Bottom of the lowest band, from local energies, in a base-centred orthorhombic lattice with space group Cmcm

A particle in the infinite continuum has H = −∇² + V, where

V = −0.8 C₁ − 0.6 C₂
C₁ = cos x sin y sin z
C₂ = cos x cos y cos 2z

The coordinates are the phases bᵢ·r of the conventional cell's reciprocal basis, so ∇² = ∂x² + 1.5∂y² + 0.5∂z², with energies in units of ħ²b₁²/2m. Reciprocal vectors G = (h, j, l) have integer entries with h + j even, and |G|² = h² + 1.5j² + 0.5l². Bound the least energy E₀, which is measured from V's mean.

Bounds are rounded outwards (lower ones down, upper ones up). Percentages come from the printed numbers.

Term by term V ≥ −(0.8×1 + 0.6×1) = −1.4, and subdividing the cell proves V ≥ v = −1.01. To improve on E₀ ≥ −1.01, write H = (∇ + ∇S)†·(∇ + ∇S) + ε, with S real and periodic. Here ε = V + ∇²S − |∇S|² is the local energy of exp(−S). The first term is nonnegative and annihilates exp(−S), so min ε ≤ E₀ ≤ max ε (Barta).

Build S from C₁ and C₂. Each symmetrized wave C below has −∇²C = tC, so its coefficient in ∇Cᵢ·∇Cⱼ is that in CᵢCⱼ times (tᵢ + tⱼ − t)/2.

wave | t | size at most
C₁ | 3 | 1
C₂ | 4.5 | 1
C₃ = cos 2z | 2 | 1
C₄ = cos 2x | 4 | 1
C₅ = cos 2x cos 2z | 6 | 1
C₆ = cos 2y | 6 | 1
C₇ = sin 2y sin z | 6.5 | 1
C₈ = cos 2y cos 2z | 8 | 1
C₉ = cos 4z | 8 | 1
C₁₀ = cos 2x cos 2y | 10 | 1
C₁₁ = cos 2x sin 2y sin z | 10.5 | 1
C₁₂ = sin 2y sin 3z | 10.5 | 1
C₁₃ = cos 2x cos 2y cos 2z | 12 | 1
C₁₄ = cos 2x cos 4z | 12 | 1
C₁₅ = cos 2y cos 4z | 14 | 1
C₁₆ = cos 2x sin 2y sin 3z | 14.5 | 1
C₁₇ = cos 2x cos 2y cos 4z | 18 | 1

C₁² = 1/8 − (1/8) C₃ + (1/8) C₄ − (1/8) C₅ − (1/8) C₆ + (1/8) C₈ − (1/8) C₁₀ + (1/8) C₁₃, so |∇C₁|² = 3/8 − (1/4) C₃ + (1/8) C₄ − (1/8) C₈ + (1/4) C₁₀ − (3/8) C₁₃
C₁C₂ = −(1/8) C₇ − (1/8) C₁₁ + (1/8) C₁₂ + (1/8) C₁₆, so ∇C₁·∇C₂ = −(1/16) C₇ + (3/16) C₁₁ − (3/16) C₁₂ − (7/16) C₁₆
C₂² = 1/8 + (1/8) C₄ + (1/8) C₆ + (1/8) C₉ + (1/8) C₁₀ + (1/8) C₁₄ + (1/8) C₁₅ + (1/8) C₁₇, so |∇C₂|² = 9/16 + (5/16) C₄ + (3/16) C₆ + (1/16) C₉ − (1/16) C₁₀ − (3/16) C₁₄ − (5/16) C₁₅ − (9/16) C₁₇

For S = s₁C₁ + s₂C₂, ε has mean −0.375 s₁² − 0.5625 s₂², and its terms include C₁ times −0.8 − 3 s₁ and C₂ times −0.6 − 4.5 s₂.

The coefficients −4/15 and −2/15 would make ∇²S cancel V. Tuned for a term-by-term estimate, S = −0.26 C₁ − 0.13 C₂ gives
ε = −0.03485625 − 0.02 C₁ − 0.015 C₂ + 0.0169 C₃ − 0.01373125 C₄ − 0.00316875 C₆ + 0.004225 C₇ + 0.00845 C₈ − 0.00105625 C₉ − 0.01584375 C₁₀ − 0.012675 C₁₁ + 0.012675 C₁₂ + 0.02535 C₁₃ + 0.00316875 C₁₄ + 0.00528125 C₁₅ + 0.029575 C₁₆ + 0.00950625 C₁₇.
The waves add up to at most 0.19661 in size, so E₀ ≥ −0.2315.

At (0, π, π/2), ε ≈ −0.1164, and subdivision proves −0.1324 ≤ ε ≤ 0.025 everywhere.

Since min ε is concave in S, it can be maximized numerically, and then proved by subdivision. The listed waves join S in order of their terms' sizes in the last ε above. The shortfall is measured from the upper end of −0.036796 ≤ E₀ ≤ −0.036795, which Ritz's method and a Schur complement give in 612 fully symmetric functions (the ground state is positive, so it has that symmetry).

waves in S | rounded coefficients of C₁, C₂ | E₀ ≥ | relative shortfall | time
C₁ and C₂ | −0.25, −0.13 | −0.1252 | 240% | 48 ms
+ C₁₃, C₁₆ | −0.26, −0.13 | −0.0899 | 144% | 0.2 s
+ C₃, C₄, C₁₀ | −0.26, −0.13 | −0.0601 | 63% | 0.4 s
+ C₈, C₁₁, C₁₂, C₁₅, C₁₇ | −0.27, −0.13 | −0.0464 | 26% | 2.6 s
+ C₅, C₆, C₇, C₉, C₁₄ | −0.27, −0.13 | −0.0414 | 13% | 0.6 s
+ 17 more from the previous row's ε | −0.27, −0.13 | −0.03729 | 1.3% | 1.1 s

Second-order perturbation theory gives −0.8²×(1/8)/3 − 0.6²×(1/8)/4.5 ≈ −0.036667, which is provably too high, by about 0.35% of |E₀|.

Scale V by λ, and compare the first row's bound and relative shortfall with those of the Schur complement on the 6 functions of least t, which lowers λV among the rest to a floor proved afresh for each λ. Barta's bounds use the unrounded coefficients.

λ | E₀ at most | floor of λV | rounded coefficients in S | Barta | Schur
0.25 | −0.002292176 | −0.251 | −0.066, −0.033 | −0.00831 (263%) | −0.002292202 (0.0011%)
1 | −0.036795 | −1.01 | −0.25, −0.13 | −0.1252 (240%) | −0.036825 (0.082%)
4 | −0.612 | −4.01 | −0.74, −0.41 | −1.370 (124%) | −0.663 (8.3%)
16 | −7.63 | −16.1 | −1.7, −1.1 | −9.46 (24%) | −12.72 (67%)

Barta's bound is the higher only at λ = 16.